Smearing bounds for a quantum plasma of two species

Point charges Z fill space on a rigid background of charge density −3/(4πr_s³), with Coulomb forces, in Hartree units. We bound the ground-state energy per particle, ε, at r_s = 0.03, 0.5, 2 and 8.

Species | Fixed share | Z | Mass | Statistics
A | 0.5 | 1 | 1 | Bose
B | 0.5 | 5 | 3 | Bose

Bounds are rounded outwards (lower ones down, upper ones up), and each species' trial energy is rounded up. Gaps come from the printed numbers.

Following Lieb and Narnhofer, smear each charge over a radius R, with a share Q(y) of it within yR. By Newton's theorem that lowers the repulsion, and with the self-energies Z²α/R added the electrostatic energy is positive. Here α = (1 + ∫₀¹Q²/y² dy)/2. The background costs ZβR²/(2r_s³) more, with β = ∫₀¹y² dQ. The best R = r_s∛(Zα/β) bounds the potential energy by −cZ^(5/3)/r_s, where c = (3/2)∛(α²β).

(a) The density ∝ (1 − y⁴) has Q = (7/4)y³ − (3/4)y⁷, so Q²/y² = (49/16)y⁴ − (21/8)y⁸ + (9/16)y¹². Then 2α = 1 + 49/80 − 7/24 + 9/208 = 266/195, and β = 21/20 − 7/12 = 7/15. So ∛(α/β) = 1.135 and c ≤ 0.9016.

(b) The density ∝ y³(1 + 4y³)(1 − y⁴) has Q = (195/238)y⁶ + (260/119)y⁹ − (117/238)y¹⁰ − (180/119)y¹³, so Q²/y² = (38025/56644)y¹⁰ + (50700/14161)y¹³ − (22815/28322)y¹⁴ + (67600/14161)y¹⁶ − (9360/2023)y¹⁷ + (13689/56644)y¹⁸ − (93600/14161)y²⁰ + (21060/14161)y²¹ + (32400/14161)y²⁴. Then 2α = 1 + 38025/623084 + 25350/99127 − 1521/28322 + 67600/240737 − 520/2023 + 13689/1076236 − 31200/99127 + 10530/155771 + 1296/14161 = 402881648/352198231, and β = 585/952 + 2340/1309 − 195/476 − 156/119 = 7137/10472. So ∛(α/β) = 0.9432 and c ≤ 0.9096.

(c) The density ∝ (1 − y²)/y has Q = 2y² − y⁴, so Q²/y² = 4y² − 4y⁴ + y⁶. Then 2α = 1 + 4/3 − 4/5 + 1/7 = 176/105, and β = 1 − 2/3 = 1/3. So ∛(α/β) = 1.360 and c ≤ 0.9246.

The uniform ball has α = β = 3/5 and c = 9/10, the best of these. Here ⟨Z^(5/3)⟩ = 0.5 + 0.5 × 14.6201 = 7.81005, which one radius for all would raise to ∛(⟨Z²⟩²⟨Z⟩) = ∛(13² × 3) = 7.97387. The kinetic energy is dropped. From above, bosons take a Bogoliubov state or a bcc crystal of Gaussians. The species are either mixed but independent, or apart in neutral domains, and the table has each one's energy per particle.

r_s | 0.03 | 0.5 | 2 | 8
ε ≥, uniform balls of one radius | −239.3 | −14.36 | −3.589 | −0.8971
ε ≥, (a) | −234.8 | −14.09 | −3.521 | −0.8802
ε ≥, (b) | −236.9 | −14.21 | −3.553 | −0.8881
ε ≥, (c) | −240.8 | −14.45 | −3.611 | −0.9027
ε ≥, uniform balls with R ∝ ∛Z | −234.4 | −14.06 | −3.515 | −0.8787
A mixed | −3.3 (Bogoliubov) | −0.31 (Bogoliubov) | −0.090 (Bogoliubov) | −0.0346 (crystal)
B mixed | −151.7 (Bogoliubov) | −19.65 (crystal) | −5.537 (crystal) | −1.4625 (crystal)
ε ≤, mixed | −77.5 | −9.98 | −2.813 | −0.7485
A apart | −5.2 (Bogoliubov) | −0.53 (Bogoliubov) | −0.157 (Bogoliubov) | −0.0469 (crystal)
B apart | −160.6 (Bogoliubov) | −20.71 (crystal) | −5.864 (crystal) | −1.5517 (crystal)
ε ≤, apart | −82.9 | −10.62 | −3.010 | −0.7993
best gap/(0.9⟨Z^(5/3)⟩/r_s) | 65% | 24% | 14% | 9.0%